Eight particles with a power-law potential: the lowest level of each permutation symmetry

Eight particles of equal mass move in the three-dimensional continuum at zero total momentum, with H = Σpᵢ²/2m + Σv(rᵢⱼ) over 28 pairs and v(r) = r⁴. Units are ħ = m = 1. Functions of their positions are sorted by Young diagrams, from the symmetric [8] to the antisymmetric [1,1,1,1,1,1,1,1]. Bound the bottom E of the spectrum for each diagram with at most four rows. Which orderings follow?

Bounds and ranges are rounded outwards (lower ends down, upper ends up). Gaps come from the printed numbers.

Pairs. At zero total momentum H is the sum over pairs of ap² + v with a = 2/8 (Hall–Post), so an even pair is above that operator's lowest even level, and an odd pair above its lowest odd one. These are at least 1.507 and 2.820. On average, even pairs outnumber odd ones by the diagram's content, Σ(column − row).
Stars. H is also half the sum, over each choice of a central particle, of the others moving independently around it in ap² + v with a = 1/7 (Lévy-Leblond). They must fill its levels as if each column of the diagram were one kind of fermion. Let Fₙ be the sum of the lowest n states; labels such as 1p count the levels within a partial wave. A column of length n then contributes [(8 − n)Fₙ + nFₙ₋₁]/2. The lowest states are at or above 1.038 (1s) and 1.942 (1p ×3).
diagram | content | even, odd pairs | pairs: E ≥
[8] | 28 | 28, 0 | 42.19
[7,1] | 20 | 24, 4 | 47.44
[6,2] | 14 | 21, 7 | 51.38
[6,1,1] | 12 | 20, 8 | 52.70
[5,3] | 10 | 19, 9 | 54.01
[5,2,1] | 7 | 17.5, 10.5 | 55.98
[5,1,1,1] | 4 | 16, 12 | 57.95
[4,4] | 8 | 18, 10 | 55.32
[4,3,1] | 4 | 16, 12 | 57.95
[4,2,2] | 2 | 15, 13 | 59.26
[4,2,1,1] | 0 | 14, 14 | 60.57
[3,3,2] | 0 | 14, 14 | 60.57
[3,3,1,1] | −2 | 13, 15 | 61.89
[3,2,2,1] | −4 | 12, 16 | 63.20
[2,2,2,2] | −8 | 10, 18 | 65.83
Stars beat pairs for none of these; for [2,2,2,2] they give 4 F₄ + 4 F₃ ≥ 47.14.

Upper bounds come from one determinant for each column, a product that has exactly that symmetry because the columns fill nested sets of oscillator orbitals, the lowest being exp(−r²/2s), filled in the order x, y, z, xx, xy, xz, yy, …. With Q quanta, their internal kinetic energy is (Q + 10.5)/2s, and their potential energy is a sum of Talmi integrals Iₖ, the means of v in the densities r²ᵏ exp(−r²/2s). As v is convex in r², any tangent α + λr² lies below it, and that solvable problem bounds E from the same side (envelope theory). The gap to the best lower bound is relative to the trial state's kinetic energy.
diagram | Q | ⟨V⟩ | s | E ≤ | envelope: E ≥ | gap
[8] | 0 | 28I₀ | 0.184 | 42.76 | 36.05 | 2.0%
[7,1] | 1 | 24I₀ + 4I₁ | 0.179 | 48.15 | 40.70 | 2.2%
[6,2] | 2 | (83/4)I₀ + (13/2)I₁ + (3/4)I₂ | 0.175 | 53.67 | 45.49 | 6.4%
[6,1,1] | 2 | 20I₀ + 8I₁ | 0.175 | 53.48 | 45.49 | 2.2%
[5,3] | 3 | (73/4)I₀ + (15/2)I₁ + (9/4)I₂ | 0.171 | 59.30 | 50.41 | 13%
[5,2,1] | 3 | 17I₀ + 10I₁ + I₂ | 0.172 | 59.01 | 50.41 | 7.7%
[5,1,1,1] | 3 | 16I₀ + 12I₁ | 0.172 | 58.77 | 50.41 | 2.1%
[4,4] | 4 | (33/2)I₀ + 7I₁ + (9/2)I₂ | 0.167 | 65.06 | 55.45 | 22%
[4,3,1] | 4 | (59/4)I₀ + (21/2)I₁ + (11/4)I₂ | 0.168 | 64.67 | 55.45 | 16%
[4,2,2] | 4 | 14I₀ + 12I₁ + 2I₂ | 0.169 | 64.50 | 55.45 | 12%
[4,2,1,1] | 4 | (53/4)I₀ + (27/2)I₁ + (5/4)I₂ | 0.169 | 64.33 | 55.45 | 8.8%
[3,3,2] | 5 | 12I₀ + 12I₁ + 4I₂ | 0.166 | 70.17 | 60.60 | 20%
[3,3,1,1] | 5 | (45/4)I₀ + (27/2)I₁ + (13/4)I₂ | 0.166 | 70.00 | 60.60 | 17%
[3,2,2,1] | 5 | (21/2)I₀ + 15I₁ + (5/2)I₂ | 0.166 | 69.84 | 60.60 | 14%
[2,2,2,2] | 6 | (31/4)I₀ + (33/2)I₁ + (15/4)I₂ | 0.164 | 75.32 | 65.87 | 19%

What follows. The bounds order 70 of the 105 pairs of diagrams, through chains of these steps: [8] is below [7,1]; [7,1] is below [6,2] and [6,1,1]; [6,2] and [6,1,1] are below [5,3], [5,2,1], [5,1,1,1], [4,4] and [4,3,1]; [5,3] is below [4,2,1,1], [3,3,2], [3,3,1,1] and [3,2,2,1]; [5,2,1] and [5,1,1,1] are below [4,2,2], [4,2,1,1], [3,3,2], [3,3,1,1] and [3,2,2,1]; [4,4], [4,3,1], [4,2,2] and [4,2,1,1] are below [2,2,2,2]. Among them are [6,1,1] < [5,3], [6,1,1] < [4,4] and [5,1,1,1] < [4,2,2], where neither diagram comes from the other by moving boxes downwards. The step from [8] to [7,1] costs between 4.6 and 6.0.